Delsarte–Yudin bounds for 82 particles on the sphere S⁷ with the Coulomb repulsion 1/r

N = 82 classical particles lie on the unit sphere in ℝ⁸, and r is the chord between two. The energy E sums 1/r over all 3321 pairs, and E₀ is its minimum.

Bounds are rounded outwards (lower ones down, upper ones up). Gaps come from the printed bounds, and shares of the gap are rounded so that they add up.

With t = x·y = 1 − r²/2, a pair has f(t) = 1/(2 − 2t)^(1/2). The zonal polynomials of S⁷ are P₁ = t, P₂ = (8t² − 1)/7, P₃ = (10t³ − 3t)/7, P₄ = (40t⁴ − 20t² + 1)/21, P₅ = (56t⁵ − 40t³ + 5t)/21, P₆ = (896t⁶ − 840t⁴ + 180t² − 5)/231, … By the addition theorem, each structure factor S_k = 1 + (1/41) Σ_pairs P_k(t) is a sum of squares. For h = Σ c_k P_k,
E = 3362 c₀ − 41 h(1) + Σ_pairs (f − h) + 41 Σ_(k≥1) c_k S_k,
so E₀ ≥ 3362 c₀ − 41 h(1) if h ≤ f and c₁, c₂, … ≥ 0.

Where should h touch f? The uniform moments are ⟨t^j⟩ = 0, 1/8, 0, 3/80, 0, 1/64, … If S₁ to S_m vanished, a particle's 81 partners would have Σ t^j = 82⟨t^j⟩ − 1 = −1, 37/4, −1, 83/40, −1, 9/32, … up to j = m. Rule m, the Gauss or Radau quadrature for these sums, puts w partners at each root t of a polynomial. As f's derivatives are nonnegative, its Hermite interpolant there is an h ≤ f. Each has c_k ≥ 0, and proves E₀ ≥ 41 Σ w f. The last column is the rule's own 1 + Σ w P_(m+1)(t), which no real configuration can make negative. All entries are calculated from the unrounded t and w.
m | polynomial | t (w) | f(t) | lower bound | S_(m+1)
1 | 81t + 1 | −0.012 (81) | 0.7028 | 2333 | −11
2 | (t + 1)(320t − 33) | −1 (8.48), 0.103 (72.52) | 0.5000, 0.7467 | 2393.8 | −11
3 | 292t² + 28t − 33 | −0.388 (36.25), 0.292 (44.75) | 0.6003, 0.8401 | 2433.60 | −1.8
4 | (t + 1)(330t² − 10t − 33) | −1 (1.27), −0.301 (41.35), 0.332 (38.38) | 0.5000, 0.6198, 0.8650 | 2438.02 | −0.58
5 | 190t³ + 140t² − 29t − 14 | −0.813 (3.14), −0.265 (41.26), 0.342 (36.6) | 0.5251, 0.6286, 0.8714 | 2438.645 | 2.7
At m = 6, the rule has a root outside (−1, 1). Rule 5 has S₇ = 1.6, S₈ = −0.098, S₉ = 0.83, S₁₀ = 1.3, S₁₁ = 1.1.

For an explicit h of degree 5, round the nodes to −0.8, −0.8, −0.25, −0.25, 0.35, 0.35 (doubled where h is tangent). Calculated unrounded and shown to 6 decimals, f's divided differences are
order 0: 0.527046, 0.527046, 0.632456, 0.632456, 0.877058, 0.877058
order 1: 0.146402, 0.191653, 0.252982, 0.407671, 0.67466
order 2: 0.082275, 0.111507, 0.257814, 0.444982
order 3: 0.053149, 0.127223, 0.311946
order 4: 0.064413, 0.160628
order 5: 0.083666
h = 0.527046 + 0.146402(t + 0.8) + 0.082275(t + 0.8)² + 0.053149(t + 0.8)²(t + 0.25) + 0.064413(t + 0.8)²(t + 0.25)² + 0.083666(t + 0.8)²(t + 0.25)²(t − 0.35)
= 0.706733 + 0.351418t + 0.268523t² + 0.252629t³ + 0.210828t⁴ + 0.083666t⁵
= 0.748204 + 0.437665 P₁ + 0.327195 P₂ + 0.218673 P₃ + 0.110685 P₄ + 0.031375 P₅.
Here f − h = (t + 0.8)²(t + 0.25)²(t − 0.35)² f⁽⁶⁾(ξ)/720 ≥ 0, h(1) = 1.873797 and E₀ ≥ 2438.63.

Rule 5 violates S₈ ≥ 0. Linear programs go further, with h ≤ f proved in interval arithmetic.
degree | k > 5 held at S_k ≈ 0 | nearest shells t (w) with w ≥ 0.01, uncertified | lower bound | next S_k ≤ −0.002 (k ≤ 20) | seconds
8 | 8 | −0.797 (3.16), −0.264 (41.18), 0.342 (36.56) | 2438.651 | – | 0.06

The best of 1000 numerical descents has, numerically, 9 kinds of site, with t from −1 to 0.524. Its verified energy gives 2438.651 ≤ E₀ ≤ 2439.414. Random positions average 2499.23, so the correlation energy (the amount that the upper bound saves) is 59.82. Relative to the correlation energy, the gap is 178% at degree 1, 76% at 2, 9.7% at 3, 2.3% at 4, 1.3% at 5 and 1.3% at 8.

Of the remaining gap of 0.763, Σ (f − h) supplies 70.5% (all shares are uncertified, and from unrounded values). Here the trial's pairs are assigned to the relaxed optimum's nearest shell in t:
r | partners, relaxed | partners, trial | share of gap
1.147 | 36.6 | 39.32 | 59.7%
1.590 | 41.2 | 40.68 | 10.8%
1.896 | 3.16 | 0 | 0%
2.000 | 0.10 | 1 | under 0.1%
The S_k supply 29.5%. Forbidding P_k at degree 8 adds the last column to the relative gap. A 0 means zero within the solvers' tolerance.
k | c_k | relaxed S_k | trial S_k | share of gap | loss
1 | 0.437 | 0 | 0 | 0% | 861%
2 | 0.325 | 0 | 0.00022 | 0.4% | 168%
3 | 0.216 | 0 | 0 | 0% | 64%
4 | 0.108 | 0 | 0.031 | 17.8% | 8.4%
5 | 0.0301 | 0 | 0 | 0% | 1.0%
6 | 0 | 2.7 | 3.4 | 0% | 0
7 | 0 | 1.6 | 0 | 0% | 0
8 | 0.00147 | 0 | 1.4 | 11.3% | 0.0096%

No slack term can exceed the gap, so a ground state has every r ≥ 0.41 (by interval bounds on the last f − h; the trial's least is 0.976) and S₁ ≤ 0.763/(41c₁) ≤ 0.043, or |Σx| ≤ 1.9.